Hydrogen at the focus of a hard half spheroid

Let r₁ and r₂ be the distances from z = −0.5 and z = 0.5 on the axis. An electron is kept to r₁ + r₂ < 1.5 and z > 0, with ψ = 0 on the boundary and H = −½∇² − 1/r₂, in atomic units. Enclose E, the lowest level with L_z = 2, in the 3D continuum.

Bounds are rounded outwards (lower ones down, upper ones up), as are the least and greatest ratios before they are added. Gaps come from the printed numbers.

Removing the wall gives E ≥ −1/18. The ball of radius 0.25 about the nucleus fits inside, so a local-energy bound in it gives E ≤ 259.2. The ball of radius 0.75 contains the cavity, so a local-energy bound in it gives E ≥ 27.34089.

With ξ, η = (r₁ ± r₂) and ψ = (x + iy)² f(ξ)g(η), 2r₁r₂(H − ε)ψ/ψ = α(ξ) + β(η), where
  αf = (1 − ξ²)f″ − 6ξf′ − (½εξ² + ξ)f,
  βg = (η² − 1)g″ + 6ηg′ + (½εη² − η)g.
For positive f and g that vanish at the wall, min α + min β ≥ 0 proves E ≥ ε, and max α + max β ≤ 0 proves E ≤ ε, since (H − ε)ψ/ψ then has one sign (Barta). Put ξ = 1 + ½t in f and η = 1 − t in g, with derivatives in t from now on. When a quotient's numerator and denominator are expanded in t^j(1 − t)^(n − j), it is a weighted mean of the ratios of their coefficients.

At ε = 62:
  αf = −(4t + t²)f″ − (12 + 6t)f′ − (32 + 31.5t + 7.75t²)f, and a finite α needs f″(1) = −(18/5)f′(1),
  f = (1 − t)(15 − 8t − 6t² + 5t³ − t⁴) = 15 − 23t + 2t² + 11t³ − 6t⁴ + t⁵,
  α = (−204 + 133.5t − 10.25t² + 65t³ − 29t⁴ − 7.25t⁵ + 7.75t⁶)/(15 − 8t − 6t² + 5t³ − t⁴),
  with ratios −204/15 ≈ −13.600, −1090.5/82 ≈ −13.299, −2402.75/179 ≈ −13.423, −2721/201 ≈ −13.537, −1620.5/123 ≈ −13.175, −467.75/39 ≈ −11.994, −44.25/5 ≈ −8.850.
  βg = −(2t − t²)g″ − (6 − 6t)g′ + (30 − 61t + 31t²)g, and a finite β needs g″(1) = 0,
  g = (1 − t)(2 + 7t + 6t² − 2t³ − 7t⁴ + 3t⁵) = 2 + 5t − t² − 8t³ − 5t⁴ + 10t⁵ − 3t⁶,
  β = (30 + 104t + 57t² + 81t³ − 492t⁴ + 653t⁵ − 400t⁶ + 93t⁷)/(2 + 7t + 6t² − 2t³ − 7t⁴ + 3t⁵),
  with ratios 30/2 ≈ 15.000, 314/21 ≈ 14.952, 1311/90 ≈ 14.567, 2976/203 ≈ 14.660, 3532/255 ≈ 13.851, 2423/177 ≈ 13.689, 873/63 ≈ 13.857, 126/9 ≈ 14.000.
Since −13.60 + 13.68 > 0, E ≥ 62.

At ε = 65:
  αf = −(4t + t²)f″ − (12 + 6t)f′ − (33.5 + 33t + 8.125t²)f,
  f = (1 − t)(15 − 7t − 8t² + 6t³ − t⁴) = 15 − 22t − t² + 14t³ − 7t⁴ + t⁵,
  α = (−238.5 + 167.5t − 20.875t² + 57.875t³ − 49.5t⁴ − 15.75t⁵ + 8.125t⁶)/(15 − 7t − 8t² + 6t³ − t⁴),
  with ratios −238.5/15 ≈ −15.900, −1263.5/83 ≈ −15.223, −2760.875/182 ≈ −15.170, −3120.625/204 ≈ −15.297, −1903.625/124 ≈ −15.352, −618.125/39 ≈ −15.849, −91.125/5 ≈ −18.225.
  βg = −(2t − t²)g″ − (6 − 6t)g′ + (31.5 − 64t + 32.5t²)g,
  g = (1 − t)(2 + 8t + 8t² + 2t³ − 15t⁴ + 6t⁵) = 2 + 6t − 6t³ − 17t⁴ + 21t⁵ − 6t⁶,
  β = (27 + 124t − 15t² + 663t³ − 1570.5t⁴ + 1610t⁵ − 871.5t⁶ + 195t⁷)/(2 + 8t + 8t² + 2t³ − 15t⁴ + 6t⁵),
  with ratios 27/2 ≈ 13.500, 313/22 ≈ 14.227, 1296/98 ≈ 13.224, 3393/232 ≈ 14.625, 4356.5/303 ≈ 14.378, 3153.5/215 ≈ 14.667, 1147/77 ≈ 14.896, 162/11 ≈ 14.727.
Since −15.16 + 14.90 < 0, E ≤ 65.

Polynomials fitted to flatten α and β do better, and are checked exactly. Numerical solutions guide the fits and each ε. The ranges are taken at ε ≈ E, and gaps are relative to the rise 63.5 above the free level. Degree 2 gave no enclosure.
degree | range of α | range of β | lower | upper | relative gap | seconds
3 | 5.8 | 8.8 | 54 | 99 | 0.71 | 0.2
4 | 1.1 | 1.5 | 62.0 | 66.3 | 0.068 | 0.09
6 | 0.014 | 0.030 | 63.433 | 63.505 | 0.0011 | 0.1
8 | 9.8e-5 | 0.0011 | 63.4678 | 63.4699 | 3.3e-5 | 0.1
11 | 3.9e-9 | 5.3e-6 | 63.4688577 | 63.4688664 | 1.4e-7 | 0.2
15 | 1.9e-13 | 3.6e-9 | 63.4688620680 | 63.4688620739 | 9.3e-11 | 0.3
α and β approach the separation constants −14.28 and 14.28 (uncertified).

Scaling the wall and both foci together:
focus's z | lower | upper
0.35 | 131.140055 | 131.140056
0.45 | 78.681897 | 78.681898
0.5 | 63.468862 | 63.468863
0.7 | 31.843232 | 31.843233